Ground-state phase diagram of the Ising model on the strained honeycomb lattice

The infinite strained honeycomb lattice has sites (0,0), (0,2), repeated with periods (1,3) and (−1,3), with metric R² = 4x² + y². Each site has a spin σ = ±1, and H = Σ J σᵢσⱼ + Σ Y σᵢσⱼσₖσₗ, counting each pair once, with couplings labelled by symmetry class. Y acts on every image of the 4-site cluster (1,−1), (0,0), (0,2), (1,3) (1 per site).

class | R² | example | pairs per site
1 | 4 | (0,0) to (0,2) | 1/2
2 | 5 | (1,−1) to (0,0) | 1
3 | 13 | (0,0) to (1,3) | 2

Bound the ground-state energy per site, E₀, for all real J₁, J₂, J₃ and Y.

With spatial averages C = ⟨σᵢσⱼ⟩ and U = ⟨σᵢσⱼσₖσₗ⟩, the energy per site is E = (1/2)J₁C₁ + J₂C₂ + 2J₃C₃ + YU. An inequality that holds in every state of a small cluster can be averaged over all the cluster's symmetry images. That makes it a linear constraint on these moments in any configuration, periodic or not. Below, a, b, c, … are the values on a cluster's sites, in order, and brackets give the classes of their pairs.

On the triangle a (1,−1), b (0,0), c (0,2) [bc in class 1; ab in 2; ac in 3], ⟨(a−b+c)²⟩ = 3 − 2C₁ − 2C₂ + 2C₃ ≥ 1, as the sum is odd, so L₁ = 1 − C₁ − C₂ + C₃ ≥ 0.
On the sites of L₁, (a+b−c)² ≥ 1 gives L₂ = 1 − C₁ + C₂ − C₃ ≥ 0.
On the sites of L₁, (b+c−a)² ≥ 1 gives L₃ = 1 + C₁ − C₂ − C₃ ≥ 0.
On the sites of L₁, (a+b+c)² ≥ 1 gives L₄ = 1 + C₁ + C₂ + C₃ ≥ 0.
On the 4-site cluster a (1,−1), b (0,0), c (0,2), d (1,3), add these lines, whose means follow the arrows:
  −(ab + cd) → −2C₂
  abcd → U
Over 2⁴ states the least sum is −1, so L₅ = 1 − 2C₂ + U ≥ 0.
On the sites of L₅, add:
  −(ac + bd) → −2C₃
  abcd → U
Over 2⁴ states the least sum is −1, so L₆ = 1 − 2C₃ + U ≥ 0.
On the sites of L₅, add:
  ac + bd → 2C₃
  abcd → U
Over 2⁴ states the least sum is −1, so L₇ = 1 + 2C₃ + U ≥ 0.
On the sites of L₅, add:
  ab + cd → 2C₂
  abcd → U
Over 2⁴ states the least sum is −1, so L₈ = 1 + 2C₂ + U ≥ 0.

These, with the obvious 1 − U ≥ 0, enclose a polytope with 6 vertices. As E is linear, its least value at a vertex bounds E₀ from below.

vertex | k with Lₖ = 0 | C₁ | C₂ | C₃ | U | E
I | 1, 2, 3, 5, 6 | 1 | 1 | 1 | 1 | (J₁ + 2J₂ + 4J₃ + 2Y)/2
II | 2, 3, 4, 6, 8 | −1 | −1 | 1 | 1 | (4J₃ + 2Y − J₁ − 2J₂)/2
III | 1, 2, 5, 6, 7, 8 | 1 | 0 | 0 | −1 | (J₁ − 2Y)/2
IV | 1, 2, 4, 7, 8 | 1 | −1 | −1 | 1 | (J₁ − 2J₂ − 4J₃ + 2Y)/2
V | 1, 3, 4, 5, 7 | −1 | 1 | −1 | 1 | (2J₂ + 2Y − J₁ − 4J₃)/2
VI | 3, 4, 5, 6, 7, 8 | −1 | 0 | 0 | −1 | (−J₁ − 2Y)/2

Periodic structures realize these:
I: σ = +1 everywhere.
II: σ = −1 only where y ≡ 0 mod 3 (2-site cell).
III: σ = −1 only where 3x − y ≡ 0, 10 mod 12 (4-site cell).
IV: σ = −1 only where x ≡ 0 mod 2 (4-site cell).
V: σ = −1 only where y ≡ 0, 5 mod 6 (4-site cell).
VI: σ = −1 only where x + y ≡ 0 mod 4 (4-site cell).

As all 6 are realized, the bound is always exact. A realized vertex is a ground state wherever no adjacent vertex (in brackets) is lower, for example:
IV: J₂ + 2J₃ ≥ 0 (I), 4J₃ ≥ J₁ (II), J₂ + 2J₃ ≥ 2Y (III), 2J₂ ≥ J₁ (V), J₂ + 2J₃ ≥ J₁ + 2Y (VI).
V: J₁ + 4J₃ ≥ 0 (I), 2J₃ ≥ J₂ (II), J₁ + 2J₃ ≥ J₂ + 2Y (III), J₁ ≥ 2J₂ (IV), 2J₃ ≥ J₂ + 2Y (VI).
VI: J₁ + J₂ + 2J₃ + 2Y ≥ 0 (I), 2J₃ + 2Y ≥ J₂ (II), J₁ ≥ 0 (III), J₁ + 2Y ≥ J₂ + 2J₃ (IV), J₂ + 2Y ≥ 2J₃ (V).

The last table starts from the box in which each moment has its own range, and admits the Lₖ by cluster size. It counts the region's vertices and those that a structure realizes. The searches whose results were kept took 0.5 s.

inequalities | vertices | realized | relative volume
none | 16 | 4 | 6.00
up to 3 sites | 8 | 4 | 2.00
up to 4 sites | 6 | 6 | 1.00